Band bottom of a hexagonal array of antidots with space group P6/mmm

A particle in the infinite continuum has H = −∇²/(4π²) + V. The cell is spanned by two unit vectors 120° apart and a perpendicular one of length 1. With centres in fractional coordinates, V = 2.5 in a ball of radius 0.41 centred at (0, 0, 0); and V = 0 elsewhere. Bound its least energy E₀.

Bounds are rounded outwards (lower ones down, upper ones up), and each term in a sum's upper bound is rounded up. Percentage widths come from the printed numbers.

The balls fill f = (4π/3)×0.41³/(√3/2) ≈ 0.333357 of the cell. So ⟨V⟩ ≈ 0.83339, its variance is σ² ≈ 1.389, and 0 ≤ E₀ ≤ 0.834. Wave vectors are listed in the reciprocal basis, so exp(2πi G·r) is periodic for integers G = (h, j, l), and |G|² = (4/3)[h² + hj + j² + 0.75l²]. The ground state is periodic, and every wave but the constant has kinetic energy t = |G|² ≥ 1. Temple's bound is ⟨V⟩ − σ²/(1 − ⟨V⟩) ≥ −7.51, no better than min V. Capping all those t at 1 lowers H to 1 + V minus the projector on the constant. So E is a lower bound if 1 + V − E is positive, with harmonic mean at least 1. At E = 0.256 that mean is 1/(0.333357/3.244 + 0.666643/0.744) ≈ 1.0012.

The Fourier coefficients are V(G) = V f F S, where F = 3(sin x − x cos x)/x³ at x = 2π|G| × radius, and S is the mean of exp(−2πi G·r) over the centres. Let w sum |V(G)|² over a set of equivalent G, so that by Parseval the w total σ². Off the constant, H ≥ t, so by the Schur complement any E below 1 with Σ w/(t − E) ≤ ⟨V⟩ − E is a lower bound. Try E = 0.006, with F and w calculated from unrounded values:

G | count | t | x | F | S | w | w/(t − 0.006) ≤
(0, 0, 1) | 2 | 1 | 2.58 | 0.476 | 1 | 0.31435 | 0.3163
(1, 0, 0) | 6 | 4/3 | 2.97 | 0.353 | 1 | 0.52007 | 0.3919
(1, 0, 1) | 12 | 7/3 | 3.94 | 0.101 | 1 | 0.084667 | 0.0364
(1, 1, 0) | 6 | 4 | 5.15 | −0.068 | 1 | 0.01925 | 0.0049
(0, 0, 2) | 2 | 4 | 5.15 | −0.068 | 1 | 0.006417 | 0.0017
(1, 1, 1) | 12 | 5 | 5.76 | −0.086 | 1 | 0.06189 | 0.0124
(2, 0, 0) | 6 | 16/3 | 5.95 | −0.085 | 1 | 0.02993 | 0.0057
(1, 0, 2) | 12 | 16/3 | 5.95 | −0.085 | 1 | 0.05986 | 0.0113

The remaining 0.2926, or 21% of σ², has t ≥ 19/3 and adds at most 0.0463. The total, 0.8269, is under ⟨V⟩ − E ≥ 0.8273, so E₀ ≥ 0.006, which is worse than 0.256.

Now keep all waves below t = Λ, and write [g] for a function's matrix in them. Schur's bound subtracts ([V²] − [V]²)/(Λ − E) from [V]. Capping the kinetic energy at Λ replaces [V] by [1/(Λ + V − E)]⁻¹ − Λ + E, since a positive g is at least [1/g]⁻¹. Either way, E is a lower bound if t plus that matrix has no eigenvalue below E.

waves | Λ | Ritz (upper) | Schur | capped | width/(⟨V⟩ − E₀) | time
1 | 1 | 0.84 | −0.27 | 0.25 | 134% | 5 ms
21 | 4 | 0.427 | 0.330 | 0.365 | 14% | 6 ms
59 | 19/3 | 0.402 | 0.373 | 0.379 | 5.2% | 14 ms
145 | 12 | 0.3978 | 0.3868 | 0.3880 | 2.2% | 36 ms
405 | 25 | 0.3953 | 0.3917 | 0.3919 | 0.77% | 0.4 s
1057 | 44 | 0.3946 | 0.3931 | 0.3931 | 0.34% | 3.0 s

So 0.3931 ≤ E₀ ≤ 0.3946. From 145 waves on, the width falls about as Λ^−1.4. The Ritz state has kinetic energy 0.22, and 7.2% of its weight in the balls, which fill 33%.

Second-order perturbation theory has Σw/t ≈ 0.31435 + 0.39005 + 0.03629 + 0.00481 + 0.00160 + 0.01238 + 0.00561 + 0.01122, plus at most 0.0462. Its energy, in [0.010, 0.058], is provably too low.

At other strengths:

V scaled by | ⟨V⟩ | capped, one wave | E₀ from 405 waves
−1 | −0.833 | −1.932 | [−1.6396, −1.6351]
0.25 | 0.208 | 0.140 | [0.1655, 0.1659]
1 | 0.833 | 0.256 | [0.3919, 0.3953]
4 | 3.334 | 0.311 | [0.601, 0.619]